Free energy of the spin-½ Heisenberg antiferromagnet on the square lattice with axial second neighbours at T = 4

The infinite square lattice with axial second neighbours has a site at each integer (x,y). Bonds join sites that differ by (1,0), (0,1) or (2,0). Each site has Pauli matrices σ = (X, Y, Z), and H is the sum of σᵢ·σⱼ over bonds. Bound f = −T ln tr e^(−H/T) per site.

Bounds are rounded outwards (lower ones down, upper ones up). Gaps and their scale Δ come from the printed numbers, and Δ is rounded up.

Cover the lattice with copies of a tile of N sites. The product of their Gibbs states gives Nf ≤ −T ln tr e^(−H_tile/T) + ⟨cut bonds⟩ (Gibbs–Bogoliubov). For a lower bound, put bonds related by H's symmetries in one class, and divide each coupling in the tile by the share of its class that the tiles keep. H is then the mean of that tiling's symmetric images, and as f is concave in H, Nf is at least the scaled tile's free energy.

The tile 1 = (0,0), 2 = (0,1), repeated by (1,0) and (0,2), has these levels.
total spin 0: −3
total spin 1: 1
The trace is e^(3/4) + 3e^(−1/4) ≈ 4.4534, and the cut bonds average zero, so f ≤ −2.9873. It lacks a class of bond, and so gives no lower bound.

The tile 1 = (−1,0), 2 = (0,0), 3 = (1,0), repeated by (3,0) and (0,1), has these levels.
total spin 1/2: −3 (×2)
total spin 3/2: 3
The trace is 4e^(3/4) + 4e^(−3/4) ≈ 10.3575, so f ≤ −3.1169.

The tile 1 = (−2,0), 2 = (−1,0), 3 = (0,0), 4 = (1,0), repeated by (4,0) and (0,1), has these levels.
total spin 0: −7, −3
total spin 1: −3 (×2), 1
total spin 2: 5
The trace is e^(7/4) + 7e^(3/4) + 3e^(−1/4) + 5e^(−5/4) ≈ 24.343, so f ≤ −3.1922.

The tile 1 = (−2,0), 2 = (−1,0), 3 = (0,0), 4 = (1,0), 5 = (2,0), repeated by (5,0) and (0,1), has these levels.
total spin 1/2: −5 − 2√2, −3 − 2√3, −5, −5 + 2√2, −3 + 2√3
total spin 3/2: −3, 1 − 2√2, 1, 1 + 2√2
total spin 5/2: 7
The trace is 2e^(1.96) + 2e^(1.62) + 2e^(5/4) + 4e^(3/4) + 2e^(0.54) + … ≈ 56.91, so f ≤ −3.2331.

The tile 1 = (−1,0), 2 = (0,0), 3 = (1,0), 4 = (−1,1), 5 = (0,1), 6 = (1,1), repeated by (3,0) and (0,2), has these levels.
total spin 0: −5 − 2√13, −7 (×2), −3, −5 + 2√13
total spin 1: −4 − √17 (×2), −7, −1 − 2√5, −1 (×2), −4 + √17 (×2), −1 + 2√5
total spin 2: −1 (×2), 3 (×2), 5
total spin 3: 9
The trace is e^(3.05) + 6e^(2.03) + 5e^(7/4) + 3e^(1.37) + e^(3/4) + … ≈ 144.66, so f ≤ −3.3162. Scaling 1–2, 2–3, 4–5, 5–6 by 3/2, 1–3, 4–6 by 3 and 1–4, 2–5, 3–6 by 2 makes the trace e^(6.75) + 3e^(4.70) + 3e^(4.32) + 4e^(7/2) + e^(2.90) + … ≈ 1629.6, so f ≥ −4.9308.

These are the bounds from the most compact tiles found, with times that leave out that search.
N | bonds kept | f ≥ | f ≤ | time
2 | 1 of 6 | – | −2.9873 | <0.01 s
3 | 3 of 9 | – | −3.1169 | <0.01 s
4 | 5 of 12 | – | −3.1922 | <0.01 s
5 | 7 of 15 | – | −3.2331 | <0.01 s
6 | 9 of 18 | −4.9308 | −3.3162 | 0.02 s
7 | 11 of 21 | −4.8161 | −3.3267 | 0.02 s
8 | 14 of 24 | −4.6202 | −3.3895 | 0.04 s
9 | 16 of 27 | −4.6017 | −3.3871 | 0.1 s
10 | 19 of 30 | −4.4691 | −3.4289 | 0.1 s
11 | 21 of 33 | −4.4954 | −3.4236 | 0.6 s
12 | 24 of 36 | −4.4038 | −3.4557 | 2 s

Now order the sites by y, then x. Give each a shield, a few earlier sites, and let h be its bonds to earlier sites. By strong subadditivity, f is at least the mean over sites of ⟨h⟩ − T[S(site and shield) − S(shield)]. Each term alone is at least −T ln λmax(R), where R is e^(−h/T) traced over the site.
(0,0) has the earlier neighbours (−1,0), (−2,0), (0,−1), and R has eigenvalues 2.227 (×4), 3.208 (×4). Its shield then grows by (2,−1), (1,−1), (3,−1).
So −4 ln(3.208) gives f ≥ −4.67. The Markov entropy decomposition instead minimizes that mean over density matrices that agree wherever their images under H's symmetries overlap, with shields grown to k sites. Its gap to the best tiling's f ≤ −3.4557 is given relative to Δ = 1.10, the most that the best lower bound lets f lie below −T ln 2.
k | unknown averages | f ≥ | gap/Δ | time
3 | 9 | −4.0824 | 57% | 0.09 s
4 | 27 | −4.0227 | 52% | 0.2 s
5 | 64 | −3.8877 | 39% | 0.4 s
6 | 298 | −3.8663 | 37% | 4 s

These are some uncertified averages in the density matrices that attain those bounds, with a dash where none of them holds the sites.
average | k = 3 | k = 4 | k = 6
⟨XX⟩ on (0,0), (1,0) | −0.164 | −0.199 | −0.149
⟨XX⟩ on (0,0), (0,1) | −0.351 | −0.333 | −0.299
⟨XX⟩ on (0,0), (2,0) | −0.285 | −0.238 | −0.254
⟨ZZ⟩ on (0,0), (2,−1) | 0.257 | 0.131 | 0.117
⟨ZZ⟩ on (−1,0), (0,−1) | 0.149 | 0.254 | 0.049
⟨ZZ⟩ on (−1,0), (2,−1) | – | −0.207 | −0.059
⟨ZZ⟩ on (−2,0), (2,−1) | – | −0.155 | −0.142

With translations as the only lattice symmetry, k = 5 gives −3.8931. For comparison, the high-temperature series −T ln 2 − (9/2)T⁻¹ + (39/4)T⁻³ is no bound. It is set beside the bounds on f here.
T | k = 5 ≥ | tiles ≤ | series
16 | −11.373 | −11.276 | −11.369
8 | −6.112 | −5.910 | −6.089
4 | −3.888 | −3.455 | −3.745
2 | −3.357 | −2.528 | −2.418
1 | −3.525 | −2.316 | 4.557